Raising a lower bound with T1 and T2 operators, a few at a time: 6 electrons in 5 orbitals of glyoxylic acid with its O5–H7 bond stretched to 1.70 Å

Glyoxylic acid (C₂H₂O₃, SMILES O=CC(=O)O, with its heavy atoms numbered from the left), with its O5–H7 bond stretched from 0.97 to 1.70 Å. Bond lengths in Å: C3–O4 1.20. We keep 6 electrons in 5 delocalized RHF/6-31G* orbitals, named by their main parts, and freeze the other 32. Filled in the mean field: 1 = p(O5) + π(C3–O4), 2 = σ(O5–H7), 3 = p(O5) − π(C3–O4). Empty: 4 = σ*(O5–H7), 5 = π*(C3–O4).

Let a_p and b_p remove an up and a down electron from orbital p, and E_pq = a_p†a_q + b_p†b_q. Then H = Σ h_pq E_pq + ½ Σ (pq|rs) (E_pq E_rs − δ_qr E_ps) is defined by these rounded integrals, with h_pq = h_qp and (pq|rs) = (qp|rs) = (rs|pq). Any others are set to zero. That can drop small repulsion integrals, apart from their mean field, which we add to h. With that and the rounding, this H is only a model of the active space. Energies are in millihartree.
h11 = −2624, h22 = −2761, h33 = −2444, h44 = −2098, h55 = −1949, h13 = −339, h15 = 89, h24 = −509, h35 = 177
(11|11) = 470, (11|22) = 409, (11|33) = 456, (11|44) = 329, (11|55) = 447, (22|22) = 602, (22|33) = 381, (22|44) = 519, (22|55) = 310, (33|33) = 491, (33|44) = 312, (33|55) = 439, (44|44) = 568, (44|55) = 259, (55|55) = 547
(12|12) = 17, (13|13) = 191, (14|14) = 7, (15|15) = 93, (23|23) = 15, (24|24) = 179, (25|25) = 4, (34|34) = 7, (35|35) = 104, (45|45) = 2
(11|13) = 54, (11|15) = −11, (11|24) = 113, (11|35) = −32, (22|13) = 150, (22|15) = −40, (22|24) = 103, (22|35) = −81, (33|15) = −60, (33|24) = 99, (33|35) = 26, (44|13) = 105, (44|15) = −31, (44|24) = −27, (44|35) = −55, (55|13) = −63, (55|15) = 49, (55|24) = 66, (55|35) = 14
(12|14) = 10, (12|23) = 16, (12|25) = −7, (12|34) = 10, (12|45) = −5, (13|15) = −16, (13|24) = 79, (13|35) = −115, (14|23) = 9, (14|25) = −4, (14|34) = 7, (14|45) = −4, (15|24) = −20, (15|35) = −38, (23|25) = −7, (23|34) = 9, (23|45) = −5, (24|35) = −45, (25|34) = −5, (25|45) = 2, (34|45) = −4

E₀ is the lowest energy of this finite-basis H for 6 electrons with total spin 0. ⟨H⟩ is linear in the moments γ_pq = ⟨E_pq⟩ and Γ(pq|rs) = ⟨E_pq E_rs⟩ − δ_qr γ_ps, the spin-free one- and two-electron reduced density matrices (RDMs). As H is real, we can take the state to be real, with γ_pq = γ_qp and Γ(pq|rs) = Γ(rs|pq) = Γ(qp|sr). Minimizing ⟨H⟩ over all values of the moments that meet a chosen set of necessary conditions is a semidefinite program, and gives a lower bound (the variational 2-RDM method, or bootstrap).

Our operators are the excitations E_pq, the triplet excitations M_pq = √6 b_p†a_q, the singlet pairs S_pq = b_q a_p + b_p a_q, the triplet pairs T_pq = √6 a_q a_p, the hole pairs S† and T†, and c_p = √2 a_p and c†. The square roots only clear fractions. Averaging a state over all directions of its spin leaves γ and Γ unchanged, so we always do so, for trial states too. Then γ and Γ determine the averages of our operators' products, through ⟨a_p†a_q⟩ = γ_pq/2, ⟨a_p†b_r†b_s a_q⟩ = [2Γ(pq|rs) + Γ(ps|rq)]/6 and ⟨a_p†a_r†a_s a_q⟩ = [Γ(pq|rs) − Γ(ps|rq)]/6, and the same with a and b exchanged.

The N-representability conditions that we impose are:
- Sum rules, two for the number of electrons and one for the total spin: Σ γ_pp = 6, Σ_r Γ(pq|rr) = 5γ_pq and Σ_r Γ(pr|rq) = −γ_pq.
- The square O†O has ⟨O†O⟩ ≥ 0 for every real combination O of the operators in a chosen basis, so that their moment matrix ⟨A†B⟩ is positive semidefinite. It has a block for each type of operator, and the constant 1 counts as type E. Complete blocks give the P (S, T), Q (S†, T†) and G (E, M) conditions.

For a cubic operator O, the three-body terms cancel in the anticommutator {O†, O} = O†O + OO†, which we take as its square. So ⟨{O†, O}⟩ ≥ 0 is one more condition on the same moments (Erdahl). Cubic operators in the basis get blocks of their own, with entries ⟨{A†, B}⟩. The blocks Ec and Ma hold the products E_pq c_r (spin 1/2) and M_pq a_r (spin 3/2), and if complete they give the T2 condition. Sc and Ta hold S_pq c_r (spin 1/2) and T_pq a_r (spin 3/2), and give T1. Not all are independent, as S_pq c_r + S_qr c_p + S_rp c_q = 0. As in the T2′ condition, block Ec can also take linear operators L′ and L″, through ⟨(O + L′)†(O + L′) + (O + L″)(O + L″)†⟩ ≥ 0. We still write this as ⟨{O†, O}⟩, counting L′ and L″ among O's terms and marking them, as in c1′ and c1″.

This H is small enough to diagonalize, so we do that first. To make a trial state, we take the main kets of the exact lowest state, and optimize and round their amplitudes. This trial state, which we don't normalize, gives an upper bound. In its kets, pq creates the singlet pair a_p†b_q† + a_q†b_p†, and pp creates a_p†b_p†.
ψ = 500|11 22 33⟩ − 122|11 33 44⟩ − 53|11 22 55⟩ − 38|22 33 55⟩ − 32|11 24 33⟩ − 26|13 22 55⟩ − 15|11 22 35⟩ + 15|11 24 35⟩ + 14|11 44 55⟩ + 12|15 22 33⟩ + 10|11 35 44⟩ + 9|33 44 55⟩ + 8|13 44 55⟩ + 6|13 24 55⟩ − 5|11 23 45⟩ + 5|15 24 33⟩ − 4|11 22 44⟩ + 3|11 24 55⟩ − 3|12 33 45⟩ + 3|13 22 44⟩ + 3|24 33 55⟩
Its energy is U ≈ −9629.848, and its correlation energy, counted from its first ket, is 73. The orbitals hold 1.98, 1.87, 1.96, 0.13 and 0.05 electrons, each rounded separately. By the gap we mean U minus the lower bound, and by a gain or loss a rise or fall of the lower bound. We also use E₀ to judge our progress and decide when to stop.

We start with every linear and quadratic operator in the basis. The bound is then −9633.03.

At each step we look for single operators or small groups that would rule out the current minimizer, and shortlist them, mainly by cheap estimates that use ψ. We try each candidate by solving again, and keep the one that raises the bound most per operator. Those that we show or work through are picked afterwards: the winner, and a sample that favours large gains and violations. Choices are made before rounding, and ties or very near ties are broken arbitrarily. Gains, losses and computed bounds follow from the rounded gaps, so a very small gain or loss shows as zero. Moments, matrix entries, weights and other diagnostics are each rounded from unrounded values, so they can disagree in the last digits, or show as zero when small. Numbers are computed in floating point unless they are called proved. Proved bounds are rounded outwards, and the windows between them come from the printed numbers, as do percentages. By the minimizer we mean the optimal moments, taken near their analytic centre if they aren't unique.

Step 1. The gap is 3.18. We try 26 candidates, and show 4.
Gains from some candidates: M22a4, M42a4, M43a5 and M54a5 → 0.14; S22c1, S22c3, S44c1 and S44c3 → 0.03; S22c1, S22c5, S24c1 and S44c1 → 0.08; S22c1, S24c1 and S44c1 → 0.06.
A larger group can help where its members can't. So when progress is slow, we may also add many of a block's operators at once, and repeatedly drop those that the certificate needs least. Of the groups along the way that are small enough for one step (never over 14) and keep over 15% of the gain that the pruning starts with, we take the one that gains most per operator. Blocks that are hardly violated or lack fewer than four operators are left out. A dash means that the operators added gain too little to be worth pruning, or that pruning left no such group. In block Ec the pruning starts from only 64 of the missing operators.
block | lowest eigenvalue if complete | missing operators | gain from all | group left by pruning | its gain | per operator
Ec | −0.083 | 135 | 3.10 | E11c5, E15c5, E22c1, E31c3, E33c1, E35c5, E44c1, E55c1, c1′ | 0.60 | 0.067
Ma | −0.059 | 50 | 2.08 | M13a4, M14a5, M31a4, M32a5, M33a4, M34a5, M52a5, M53a4, M54a5 | 0.71 | 0.079
Sc | −0.082 | 50 | 1.95 | S11c3, S11c5, S15c3, S33c5, S55c1, S55c3 | 1.00 | 0.17
We keep S11c3, S11c5, S15c3, S33c5, S55c1 and S55c3.

The dual solution is a certificate: it writes ⟨H⟩ as the bound plus nonnegative terms, such as weighted squares. A term's slack is its value in ψ, so the slacks add up to the gap and show where the bound, or ψ, falls short. In a tight certificate, an operator's square can therefore have a large weight only if the operator nearly annihilates ψ. A certificate's split into squares isn't unique, so squares that we quote in different places can come from different splits. If a square averages to −v at the minimizer, forcing it up to zero should raise the bound by about kv²/2, where k is its stiffness. A new operator often gains more than that, since it allows other squares too. One extra solve gives the stiffness of every square: 1/k = gᵀ(∇²Φ)⁻¹g, where g is the gradient of that average with respect to the independent moments, and Φ = −μ Σ log det is the interior-point solver's barrier, summed over the blocks and scalar inequalities, at the central path's point with μ = gap/200.

Step 2. The gap is 2.183. We try 26 candidates, and show 10.
Terms with most slack, taking at most one from each block: the square of E24 − 0.4 E35 − 0.32 E44 + 0.44 + … with weight 198 has 0.7; the square of T14† + 0.84 T34† + 0.33 T12† − 0.33 T25† + … with weight 25 has 0.36.
(a) The minimizer has Γ(22|55) = 0.03 (0.09 in ψ). For A = S25c4, B = S55c3, C = S55c1 and D = S11c3,
⟨{A†, A}⟩ = 4 − 2γ22 − 2γ44 − 2γ55 + Γ(22|44) + 2Γ(22|55) + 2Γ(25|52) + Γ(44|55) = 0.0009
⟨{A†, B}⟩ = 2Γ(25|43) = 0.0097, ⟨{B†, B}⟩ = 8 − 4γ33 − 8γ55 + 4Γ(33|55) + 4Γ(55|55) = 0.077
⟨{A†, C}⟩ = 2Γ(14|52) = 0.0038, ⟨{B†, C}⟩ = −4γ13 + 4Γ(13|55) = 0.075, ⟨{C†, C}⟩ = 8 − 4γ11 − 8γ55 + 4Γ(11|55) + 4Γ(55|55) = 0.112
⟨{A†, D}⟩ = 0, ⟨{B†, D}⟩ = 4Γ(15|15) = −0.640, ⟨{C†, D}⟩ = −4Γ(15|35) = −0.39, ⟨{D†, D}⟩ = 8 − 8γ11 − 4γ33 + 4Γ(11|11) + 4Γ(11|33) = 7.76
So O = A − 0.7B + 0.3C − 0.05D has ⟨{O†, O}⟩ = −0.0078, against 0.011 in ψ.
Adding S25c4 would give the enlarged matrix the lowest eigenvalue −0.0066, whose eigenvector's square has stiffness 1900, which suggests a gain of 0.041. It gains 0.081.
(b) The minimizer has Γ(44|55) = 0.086 (0.01 in ψ), Γ(22|55) = 0.031 (0.09 in ψ), γ22 = 1.87, γ44 = 0.133, Γ(22|44) = 0.022, Γ(24|24) = −0.460, Γ(24|42) = 0.006, Γ(25|52) = −0.023 and Γ(45|54) = −0.034. For O = M42a5 − 0.2 M24a5,
⟨{O†, O}⟩ = [3γ44 − 2Γ(22|44) + Γ(22|55) − Γ(24|42) − Γ(25|52) − 2Γ(44|55) − Γ(45|54)] + 0.04[3γ22 − 2Γ(22|44) − 2Γ(22|55) − Γ(24|42) − Γ(25|52) + Γ(44|55) − Γ(45|54)] + 1.2Γ(24|24) = 0.265 + 0.226 − 0.552 = −0.061, against 0.13 in ψ.
Adding M24a5 and M42a5 would give eigenvalue −0.069 and stiffness 37, so we expect 0.088. They gain 0.057, though neither helps alone.
(c) The minimizer has Γ(11|22) = 3.735 (3.714 in ψ) and Γ(22|44) = 0.022 (0.014 in ψ). For A = M21a4 and B = M41a2,
⟨{A†, A}⟩ = 3γ22 − 2Γ(11|22) + Γ(11|44) − Γ(12|21) − Γ(14|41) − 2Γ(22|44) − Γ(24|42) = 0.307
⟨{A†, B}⟩ = −3Γ(24|24) = 1.380, ⟨{B†, B}⟩ = 3γ44 + Γ(11|22) − 2Γ(11|44) − Γ(12|21) − Γ(14|41) − 2Γ(22|44) − Γ(24|42) = 5.61
So O = A − 0.24B has ⟨{O†, O}⟩ = −0.032, against 0.046 in ψ.
Adding M21a4 and M41a2 would give eigenvalue −0.031 and stiffness 160, so we expect 0.077. They gain 0.055, though neither helps alone.
Gains from other candidates: M22a4 → 0.001; S22c1 and S44c1 → 0.094; S24c1 → 0.030; S24c3 → 0.036; S33c1 → 0.068; S35c1 → 0.046; S44c3 → 0.029.
We keep S25c4, which takes three electrons from σ(O5–H7), σ*(O5–H7) and π*(C3–O4). Since S25c4 takes an electron from the nearly empty π*(C3–O4), and its adjoint puts an electron into the nearly full σ(O5–H7), both nearly annihilate ψ, and its square averages to only 0.010 there. The new certificate has S25c4 in the square of S55c3 + 0.48 S15c3 − 0.44 S55c1 − 0.22 S25c4 + 0.15 S11c5 + …, with weight 36, and its cross terms with S25c4 supply 4.5 of the coefficient 20 of Γ(12|14) in ⟨H⟩.

Step 3. The gap is 2.102. We try 25 candidates, and show 7.
The minimizer has Γ(22|55) = 0.03 (0.09 in ψ). For A = S25c4 and B = S44c5,
⟨{A†, A}⟩ = 4 − 2γ22 − 2γ44 − 2γ55 + Γ(22|44) + 2Γ(22|55) + 2Γ(25|52) + Γ(44|55) = 0.0030
⟨{A†, B}⟩ = 2γ24 − 2Γ(24|44) − 2Γ(24|55) − 2Γ(25|54) = −0.223, ⟨{B†, B}⟩ = 8 − 8γ44 − 4γ55 + 4Γ(44|44) + 4Γ(44|55) = 7.50
So O = A + 0.03B has ⟨{O†, O}⟩ = −0.0036, against 0.0019 in ψ.
Adding S44c5 would give eigenvalue −0.0049 and stiffness 1600, so we expect 0.019. It gains 0.033.
Other candidates:
add | lowest eigenvector of the enlarged matrix | eigenvalue −v | eigenvector's square in ψ | k | kv²/2 | gain
M24a5, M42a5 | M42a5 − 0.2 M24a5 | −0.059 | 0.11 | 35 | 0.061 | 0.036
S22c1, S44c1 | S44c1 + 0.2 S22c1 − 0.1 S25c4 + 0.09 S15c3 + … | −0.043 | 0.056 | 95 | 0.088 | 0.095
S22c3, S44c3 | 0.9 S44c3 + 0.2 S22c3 − 0.2 S15c3 − 0.1 S55c3 + … | −0.039 | 0.083 | 69 | 0.052 | 0.064
S25c3 | S25c3 | −0.0023 | 0.037 | 680 | 0.002 | 0.002
S33c1 | 0.9 S55c1 − 0.3 S25c4 − 0.1 S15c3 + 0.1 S33c1 + … | −0.0057 | 0.0014 | 2600 | 0.042 | 0.096
S35c1 | 0.7 S55c3 − 0.4 S33c5 − 0.3 S55c1 − 0.3 S35c1 + … | −0.0014 | 0.0020 | 22000 | 0.022 | 0.046
We keep S33c1, which takes three electrons from p(O5) + π(C3–O4) and p(O5) − π(C3–O4). To see why S55c1 and S33c1 go together, note that S55c1|11 22 55⟩ = S33c1|11 22 33⟩. These kets have amplitudes −53 and 500 in ψ, so they cancel in S55c1 + 0.11 S33c1. Its square averages to 0.024 in ψ, against 0.11 for S55c1 alone. The new certificate has S33c1 in the square of S55c1 − 0.38 S25c4 − 0.35 S15c3 + 0.11 S33c1 + …, with weight 20, and its cross terms with S33c1 supply 18 of the coefficient 104 of Γ(35|35) in ⟨H⟩.

Step 4. The gap is 2.006. We try 42 candidates, and show 5.
Gains from some candidates: E24c4, E44c2 and E55c2 → 0.031; M24a5 and M42a5 → 0.035; S22c1 and S44c1 → 0.116; S22c1, S44c1 and S44c3 → 0.124; S22c5 → 0.049.
We again add many operators at once and prune them. In block Ec the pruning starts from only 64 of the missing operators.
block | lowest eigenvalue if complete | missing operators | gain from all | group left by pruning | its gain | per operator
Ec | −0.11 | 135 | 1.931 | E11c3, E11c5, E22c5, E23c4, E24c1, E24c3, E33c5, E35c5, E42c5, E51c1, E51c3, E53c1, E53c3, c5″ | 0.430 | 0.031
Ma | −0.081 | 50 | 1.229 | M11a5, M21a4, M22a3, M22a5, M23a4, M41a2, M42a3, M42a5, M44a5, M51a3 | 0.512 | 0.051
Sc | −0.11 | 42 | 0.774 | S22c3, S22c5, S24c5, S44c3 | 0.230 | 0.058
We keep S22c1 and S44c1.

Step 5. The gap is 1.890. We try 38 candidates, and show 11.
Slack in each block or other part of the certificate, leaving out any that rounds to zero: E 0.91, M 0.15, S† 0.16, T† 0.32, Sc 0.35.
(a) The minimizer has Γ(22|55) = 0.061 (0.093 in ψ) and Γ(44|55) = 0.06 (0.01 in ψ). For A = M22a4, B = M54a5 and C = M42a4,
⟨{A†, A}⟩ = 3γ22 − 3Γ(22|22) − Γ(22|44) − 2Γ(24|42) = 0.000
⟨{A†, B}⟩ = Γ(22|55) + 2Γ(25|52) = −0.014, ⟨{B†, B}⟩ = 3γ55 − Γ(44|55) − 2Γ(45|54) − 3Γ(55|55) = 0.010
⟨{A†, C}⟩ = 3γ24 − 3Γ(22|24) − 3Γ(24|44) = −0.006, ⟨{B†, C}⟩ = Γ(24|55) + 2Γ(25|54) = −0.011, ⟨{C†, C}⟩ = 3γ44 − Γ(22|44) − 2Γ(24|42) − 3Γ(44|44) = 0.01
So O = A + 0.8B + 0.6C has ⟨{O†, O}⟩ = −0.030, against 0.0074 in ψ.
Adding M22a4, M42a4 and M54a5 would give eigenvalue −0.015 and stiffness 660, so we expect 0.074. They gain 0.072, though none of them helps alone.
(b) The minimizer has γ44 = 0.133 (0.126 in ψ) and Γ(11|44) = 0.243 (0.249 in ψ). For A = S44c1, B = S24c1, C = S25c4 and D = S22c1,
⟨{A†, A}⟩ = 8 − 4γ11 − 8γ44 + 4Γ(11|44) + 4Γ(44|44) = 0.4593
⟨{A†, B}⟩ = −4γ24 + 2Γ(11|24) + 4Γ(24|44) = 0.1342, ⟨{B†, B}⟩ = 4 − 2γ11 − 2γ22 − 2γ44 + Γ(11|22) + Γ(11|44) + 2Γ(22|44) + 2Γ(24|42) = 0.054
⟨{A†, C}⟩ = −2Γ(12|45) − 2Γ(15|42) = 0.0009, ⟨{B†, C}⟩ = γ15 − Γ(12|25) + Γ(14|45) − Γ(15|22) = −0.0036, ⟨{C†, C}⟩ = 4 − 2γ22 − 2γ44 − 2γ55 + Γ(22|44) + 2Γ(22|55) + 2Γ(25|52) + Γ(44|55) = 0.004
⟨{A†, D}⟩ = 4Γ(24|24) = −1.831, ⟨{B†, D}⟩ = −4γ24 + 2Γ(11|24) + 4Γ(22|24) = −0.473, ⟨{C†, D}⟩ = 2Γ(14|25) = 0.012, ⟨{D†, D}⟩ = 8 − 4γ11 − 8γ22 + 4Γ(11|22) + 4Γ(22|22) = 7.43
So O = A − 0.7B − 0.6C + 0.2D has ⟨{O†, O}⟩ = −0.010, against 0.053 in ψ.
Adding S24c1 would give eigenvalue −0.0087 and stiffness 940, so we expect 0.036. It gains 0.052.
Gains from other candidates: M11a5 and M51a3 → 0.010; M22a4 and M33a4 → 0.011; M22a4 and M52a5 → 0.008; M42a5, M43a4 and M44a5 → 0.017; S13c5 → 0.052; S14c2 → 0.034; S22c5 → 0.032; S24c3 → 0.005; S35c1 → 0.052.
We keep S24c1, which takes three electrons from p(O5) + π(C3–O4), σ(O5–H7) and σ*(O5–H7). Since S24c1 takes an electron from the nearly empty σ*(O5–H7), and its adjoint puts an electron into the nearly full p(O5) + π(C3–O4), both nearly annihilate ψ, and its square averages to only 0.053 there. The new certificate has S24c1 in the square of S25c4 − 0.89 S44c1 + 0.68 S24c1 + 0.44 S33c5 + …, with weight 4.5, and its cross terms with S24c1 supply −22 of the coefficient −54 of Γ(24|44) in ⟨H⟩.

Step 6. The gap is 1.838. We try 38 candidates, and show 4.
Gains from some candidates: M22a4 and M42a4 → 0.003; M22a4, M42a4 and M54a5 → 0.064; S13c5 → 0.052; S22c5 → 0.026.
We again add many operators at once and prune them. In block Ec the pruning starts from only 64 of the missing operators.
block | lowest eigenvalue if complete | missing operators | gain from all | group left by pruning | its gain | per operator
Ec | −0.035 | 135 | 1.763 | – | – | –
Ma | −0.023 | 50 | 1.068 | M11a5, M21a4, M22a3, M22a5, M23a4, M41a2, M42a3, M42a5, M44a5, M51a3 | 0.394 | 0.039
Sc | −0.022 | 39 | 0.606 | S22c3, S22c5, S24c5, S44c3 | 0.141 | 0.035
We keep S13c5, which takes three electrons from p(O5) + π(C3–O4), p(O5) − π(C3–O4) and π*(C3–O4).

Step 7. The gap is 1.786. We try 36 candidates, and show 7.
The minimizer has Γ(22|55) = 0.066 (0.093 in ψ) and Γ(44|55) = 0.05 (0.01 in ψ). For A = M22a4, B = M54a5 and C = M52a5,
⟨{A†, A}⟩ = 3γ22 − 3Γ(22|22) − Γ(22|44) − 2Γ(24|42) = 0.000
⟨{A†, B}⟩ = Γ(22|55) + 2Γ(25|52) = −0.012, ⟨{B†, B}⟩ = 3γ55 − Γ(44|55) − 2Γ(45|54) − 3Γ(55|55) = 0.012
⟨{A†, C}⟩ = −Γ(24|55) − 2Γ(25|54) = 0.009, ⟨{B†, C}⟩ = −Γ(24|55) − 2Γ(25|54) = 0.009, ⟨{C†, C}⟩ = 3γ55 − Γ(22|55) − 2Γ(25|52) − 3Γ(55|55) = 0.04
So O = A + 0.7B − 0.3C has ⟨{O†, O}⟩ = −0.017, against 0.0071 in ψ.
Adding M22a4, M52a5 and M54a5 would give eigenvalue −0.011 and stiffness 640, so we expect 0.039. They gain 0.036, though none of them helps alone.
Other candidates:
add | eigenvector | −v | in ψ | k | kv²/2 | gain
E11c4, E24c4, E44c2, E55c2, c2′ | 0.8 E44c2 − 0.4 E24c4 − 0.4 E55c2 − 0.1 c2′ + … | −0.0052 | 0.027 | 360 | 0.005 | 0.004
M11a5, M51a3 | M11a5 + 0.05 M51a3 | −0.0015 | 0.0015 | 4400 | 0.005 | 0.005
M22a4, M54a5 | 0.8 M22a4 + 0.5 M54a5 | −0.0075 | 0.0035 | 940 | 0.026 | 0.024
S22c3, S24c3, S24c5, S44c3, S44c5 | 0.6 S44c3 + 0.6 S24c5 − 0.4 S24c3 − 0.2 S44c1 + … | −0.016 | 0.033 | 350 | 0.045 | 0.222
S22c3, S24c3, S44c3, S45c2 | 0.6 S24c3 − 0.6 S44c3 + 0.5 S45c2 + 0.2 S15c3 + … | −0.013 | 0.029 | 490 | 0.041 | 0.145
S22c5 | 0.8 S25c4 − 0.4 S55c3 + 0.3 S44c1 − 0.1 S22c5 + … | −0.0044 | 0.0069 | 2100 | 0.020 | 0.030
We keep S22c3, S24c3, S24c5, S44c3 and S44c5. Note that S44c3|11 33 44⟩ = S22c3|11 22 33⟩. These kets have amplitudes −122 and 500 in ψ, so they cancel in S44c3 + 0.24 S22c3. Its square averages to 0.10 in ψ, against 0.55 for S44c3 alone.

Step 8. The gap is 1.564. We try 25 candidates, and show 7.
Terms with most slack: the square of E24 − 0.58 E35 + 0.29 E42 − 0.28 E15 + … with weight 163 has 0.53; the square of S33c5 − 0.93 S24c5 + 0.9 S15c3 + 0.62 S24c3 + … with weight 12 has 0.25.
(a) The minimizer has Γ(22|55) = 0.077 (0.093 in ψ) and Γ(55|55) = 0.0475 (0.0449 in ψ). For A = M53a5, B = M22a3 and C = M51a3,
⟨{A†, A}⟩ = 3γ55 − Γ(33|55) − 2Γ(35|53) − 3Γ(55|55) = 0.00665
⟨{A†, B}⟩ = Γ(22|55) + 2Γ(25|52) = −0.01098, ⟨{B†, B}⟩ = 3γ22 − 3Γ(22|22) − Γ(22|33) − 2Γ(23|32) = 0.0282
⟨{A†, C}⟩ = Γ(13|35) − Γ(15|33) + 3Γ(15|55) = −0.131, ⟨{B†, C}⟩ = −2Γ(12|25) − Γ(15|22) = 0.000, ⟨{C†, C}⟩ = 3γ55 + Γ(11|33) − 2Γ(11|55) − Γ(13|31) − Γ(15|51) − 2Γ(33|55) − Γ(35|53) = 5.81
So O = A + 0.4B + 0.02C has ⟨{O†, O}⟩ = −0.00054, against 0.0064 in ψ.
Adding M22a3, M51a3 and M53a5 would give eigenvalue −0.00050 and stiffness 4800, so we expect 0.001. They gain 0.001.
(b) The minimizer has Γ(22|55) = 0.077 (0.093 in ψ) and Γ(22|24) = −0.119 (−0.123 in ψ; coefficient 206 in ⟨H⟩). For A = M22a4, B = M54a5 and C = M42a4,
⟨{A†, A}⟩ = 3γ22 − 3Γ(22|22) − Γ(22|44) − 2Γ(24|42) = 0.005
⟨{A†, B}⟩ = Γ(22|55) + 2Γ(25|52) = −0.011, ⟨{B†, B}⟩ = 3γ55 − Γ(44|55) − 2Γ(45|54) − 3Γ(55|55) = 0.012
⟨{A†, C}⟩ = 3γ24 − 3Γ(22|24) − 3Γ(24|44) = −0.006, ⟨{B†, C}⟩ = Γ(24|55) + 2Γ(25|54) = −0.009, ⟨{C†, C}⟩ = 3γ44 − Γ(22|44) − 2Γ(24|42) − 3Γ(44|44) = 0.012
So O = A + 0.8B + 0.7C has ⟨{O†, O}⟩ = −0.018, against 0.0073 in ψ.
Adding M22a4, M42a4 and M54a5 would give eigenvalue −0.0080 and stiffness 2400, so we expect 0.077. They gain 0.095, though none of them helps alone.
Gains from other candidates: M11a5, M21a4 and M51a3 → 0.012; M22a4, M52a5 and M54a5 → 0.054; S12c4 → 0.018; S14c2 → 0.018; S22c5 → 0.007.
We keep M22a4, M42a4 and M54a5. The new certificate has M54a5 in the square of M22a4 + 0.5 M54a5 + 0.49 M42a4, with weight 15.

Step 9. The gap is 1.469. We try 38 candidates, and show 9.
add | eigenvector | −v | in ψ | k | kv²/2 | gain
M13a4, M31a4 | 0.8 M22a4 + 0.3 M54a5 + 0.3 M42a4 + 0.3 M31a4 + … | −0.0029 | 0.0013 | 11000 | 0.046 | 0.073
M13a4, M31a4, M34a5 | 0.8 M22a4 + 0.3 M42a4 + 0.3 M31a4 + 0.2 M54a5 + … | −0.0032 | 0.0014 | 11000 | 0.056 | 0.089
M13a4, M31a4, M34a5, M52a5, M53a4 | 0.5 M22a4 − 0.5 M52a5 − 0.5 M54a5 + 0.4 M31a4 + … | −0.0065 | 0.0020 | 3600 | 0.076 | 0.202
M14a5 | 0.8 M22a4 + 0.5 M54a5 + 0.4 M42a4 − 0.018 M14a5 | −0.0016 | 0.0014 | 21000 | 0.027 | 0.030
M51a2 | 0.8 M22a4 + 0.4 M42a4 + 0.4 M54a5 − 0.006 M51a2 | −0.00017 | 0.0014 | 40000 | 0.001 | 0.004
M51a4 | 0.8 M22a4 + 0.5 M54a5 + 0.4 M42a4 + 0.06 M51a4 | −0.0011 | 0.0019 | 20000 | 0.012 | 0.021
M52a5, M53a4 | 0.7 M54a5 + 0.6 M22a4 + 0.3 M52a5 + 0.2 M42a4 + … | −0.00073 | 0.0035 | 2700 | 0.001 | 0.002
S14c2 | 0.5 S24c5 − 0.5 S24c3 + 0.3 S24c1 + 0.3 S14c2 + … | −0.00033 | 0.012 | 7800 | <0.001 | 0.004
S22c5 | 0.6 S24c5 + 0.5 S44c1 + 0.3 S44c3 + 0.2 S22c5 + … | −0.0013 | 0.0047 | 8400 | 0.007 | 0.019
We keep M13a4, M31a4, M34a5, M52a5 and M53a4. The new certificate has M34a5 in the square of M54a5 + 0.92 M52a5 − 0.63 M31a4 + 0.06 M34a5 + 0.03 M42a4 + …, with weight 16, and its cross terms with M34a5 supply −1.6 of the coefficient −10 of Γ(25|34) in ⟨H⟩.

Step 10. The gap is 1.267. We try 27 candidates, and show 7.
add | eigenvector | −v | in ψ | k | kv²/2 | gain
M14a5, M32a5 | 0.8 M54a5 + 0.4 M22a4 + 0.3 M42a4 − 0.3 M52a5 + … | −0.0034 | 0.0024 | 6600 | 0.038 | 0.121
M14a5, M32a5, M51a4, M52a3 | 0.7 M52a5 − 0.6 M54a5 − 0.2 M22a4 − 0.2 M42a4 + … | −0.0064 | 0.0012 | 3200 | 0.066 | 0.278
M14a5, M32a5, M52a3 | 0.7 M54a5 − 0.6 M52a5 + 0.2 M22a4 + 0.2 M42a4 + … | −0.0051 | 0.0018 | 4200 | 0.055 | 0.182
M51a2 | 0.6 M54a5 + 0.6 M52a5 − 0.3 M22a4 + 0.018 M51a2 + … | −0.00084 | 0.0011 | 110000 | 0.039 | 0.042
M52a3 | 0.7 M52a5 + 0.5 M54a5 − 0.4 M31a4 + 0.014 M52a3 + … | −0.00047 | 0.0010 | 160000 | 0.018 | 0.020
S22c5 | 0.8 S24c5 + 0.3 S44c3 + 0.3 S44c1 + 0.2 S22c5 + … | −0.0016 | 0.0031 | 5600 | 0.007 | 0.021
S23c4 | 0.7 S44c1 − 0.5 S24c1 + 0.3 S24c5 − 0.2 S23c4 + … | −0.00033 | 0.010 | 9000 | <0.001 | 0.002
We keep M14a5, M32a5, M51a4 and M52a3.

Step 11. The gap is 0.989. We try 25 candidates, and show 9.
Terms with most slack: the square of E24 − 0.45 E35 + 0.29 E13 + 0.28 E31 + … with weight 179 has 0.52; the square of S24c5 − 0.68 S24c3 − 0.55 S15c3 + 0.54 S44c3 + … with weight 12 has 0.14.
(a) The minimizer has Γ(22|55) = 0.081 (0.093 in ψ). For A = S25c4, B = S24c3, C = S22c5 and D = S22c3,
⟨{A†, A}⟩ = 4 − 2γ22 − 2γ44 − 2γ55 + Γ(22|44) + 2Γ(22|55) + 2Γ(25|52) + Γ(44|55) = 0.0093
⟨{A†, B}⟩ = γ35 − Γ(22|35) − Γ(23|52) + Γ(34|45) = −0.0032, ⟨{B†, B}⟩ = 4 − 2γ22 − 2γ33 − 2γ44 + Γ(22|33) + 2Γ(22|44) + 2Γ(24|42) + Γ(33|44) = 0.0526
⟨{A†, C}⟩ = 2γ24 − 2Γ(22|24) + 2Γ(25|54) = 0.0708, ⟨{B†, C}⟩ = 2Γ(24|53) = −0.0763, ⟨{C†, C}⟩ = 8 − 8γ22 − 4γ55 + 4Γ(22|22) + 4Γ(22|55) = 0.555
⟨{A†, D}⟩ = 2Γ(25|34) = −0.056, ⟨{B†, D}⟩ = −4γ24 + 4Γ(22|24) + 2Γ(24|33) = −0.476, ⟨{C†, D}⟩ = −4γ35 + 4Γ(22|35) = −0.15, ⟨{D†, D}⟩ = 8 − 8γ22 − 4γ33 + 4Γ(22|22) + 4Γ(22|33) = 7.36
So O = A − 0.4B − 0.2C − 0.02D has ⟨{O†, O}⟩ = −0.0017, against 0.0033 in ψ.
Adding S22c5 would give eigenvalue −0.0049 and stiffness 4100, so we expect 0.049. It gains 0.077.
(b) For A = M32a4, B = M23a4 and C = M21a4,
⟨{A†, A}⟩ = 3γ33 − 2Γ(22|33) + Γ(22|44) − Γ(23|32) − Γ(24|42) − 2Γ(33|44) − Γ(34|43) = −0.0005
⟨{A†, B}⟩ = −3Γ(23|23) = −0.014, ⟨{B†, B}⟩ = 3γ22 − 2Γ(22|33) − 2Γ(22|44) − Γ(23|32) − Γ(24|42) + Γ(33|44) − Γ(34|43) = 0.40
⟨{A†, C}⟩ = −3Γ(12|32) = −0.010, ⟨{B†, C}⟩ = −Γ(12|23) − 2Γ(13|22) + Γ(13|44) − Γ(14|43) = −0.03, ⟨{C†, C}⟩ = 3γ22 − 2Γ(11|22) + Γ(11|44) − Γ(12|21) − Γ(14|41) − 2Γ(22|44) − Γ(24|42) = 0.36
So O = A + 0.04B + 0.03C has ⟨{O†, O}⟩ = −0.0013, against 0.00029 in ψ.
Adding M21a4, M23a4 and M32a4 would give eigenvalue −0.0013 and stiffness 9900, so we expect 0.008. They gain 0.017, and separately they gain 0.000, 0.000 and 0.002.
Gains from other candidates: M11a2 → 0.007; M12a5 → 0.029; M12a5, M43a5 and M51a2 → 0.051; M32a3 → 0.007; M33a4 → 0.013; M51a2 → 0.023; S34c2 → 0.006.
We keep S22c5, which takes three electrons from σ(O5–H7) and π*(C3–O4). The new certificate has S22c5 in the square of S24c5 + 0.42 S44c3 + 0.34 S44c1 − 0.3 S25c4 + 0.23 S22c5 + …, with weight 22, and its cross terms with S22c5 supply 48 of the coefficient 206 of Γ(22|24) in ⟨H⟩.

In tables, O combines the new operators, and perhaps some already in the basis, so that its square has a negative average at the minimizer.

Steps 12 and 13, showing only what we keep:
step | gap | add | O | ⟨{O†, O}⟩ | in ψ | gain
12 | 0.912 | M12a5 | M22a4 + 0.6 M42a4 + 0.25 M52a5 + 0.07 M32a5 + 0.04 M12a5 + 0.014 M52a3 | −0.00015 | 0.00021 | 0.030
13 | 0.882 | M43a5 | (no short one found with round coefficients and a sizeable violation) | – | – | 0.021

At steps 2, 8 and 12 we also tried adding many operators at once and pruning them, but got no better small group. With 32 operators added, the bound is −9630.709 and the gap is 0.861. We stop here, after trying two more steps and undoing them, because they gain little per operator. The first one's best candidate, M11a4, would gain only 0.011. Adding many operators at once and pruning them gives no better small group.

To judge what completing one block would gain, we can add up kv²/2 over the negative eigenvectors that it would have at the last minimizer:
block | lowest eigenvalue | Σ kv²/2 | gain
Ec | −0.014 | 0.72 | 0.786
Ma | −0.0047 | 0.11 | 0.150
Sc | −0.0025 | 0.016 | 0.039
Ta | 0 | 0 | 0.000
Completing every cubic block would leave a gap of 0.073.

To see which of the first 12 choices still matter, we take each out of the final basis in turn:
operators | gain when added | loss if removed now
S11c3, S11c5, S15c3, S33c5, S55c1, S55c3 | 1.00 | 1.048
S25c4 | 0.081 | 0.020
S33c1 | 0.096 | 0.340
S22c1, S44c1 | 0.116 | 0.052
S24c1 | 0.052 | 0.006
S13c5 | 0.052 | 0.048
S22c3, S24c3, S24c5, S44c3, S44c5 | 0.222 | 0.141
M22a4, M42a4, M54a5 | 0.095 | 0.490
M13a4, M31a4, M34a5, M52a5, M53a4 | 0.202 | 0.530
M14a5, M32a5, M51a4, M52a3 | 0.278 | 0.374
S22c5 | 0.077 | 0.079
M12a5 | 0.030 | 0.031

The sum-of-squares certificate for the conditions that we chose, rounded to rational numbers and verified in exact arithmetic, proves E₀ ≥ −9630.710. These are some of its main squares:
weight | operator | slack
165 | E24 − 0.51 E35 + 0.31 E31 + 0.28 E42 + … | 0.46
60 | S55c1 − 0.34 S55c3 + 0.3 S33c5 − 0.18 S11c5 + … | 0.03
44 | M54a5 − 0.81 M52a5 − 0.18 M32a5 − 0.13 M31a4 + … | 0.04
27 | S55c3 − 0.28 S33c5 + 0.23 S13c5 + 0.17 S15c3 + … | 0.03
23 | S33c5 + 0.87 S15c3 − 0.44 S11c5 − 0.09 S13c5 + … | 0.05
21 | S24c5 + 0.44 S44c3 − 0.38 S25c4 + 0.34 S44c1 + … | 0.07
Note that E24|11 33 44⟩ = E42|11 22 33⟩. These kets have amplitudes −122 and 500 in ψ, so they cancel in E24 + 0.24 E42. Its square averages to 0.029 in ψ, against 0.14 for E24 alone.

With the trial state, we have proved −9630.710 ≤ E₀ ≤ −9629.848, a window of 0.862, or 1.2% of ψ's correlation energy. Our earlier diagonalization gave E₀ ≈ −9629.898, so the lower bound is off by 0.812 and the upper by 0.050.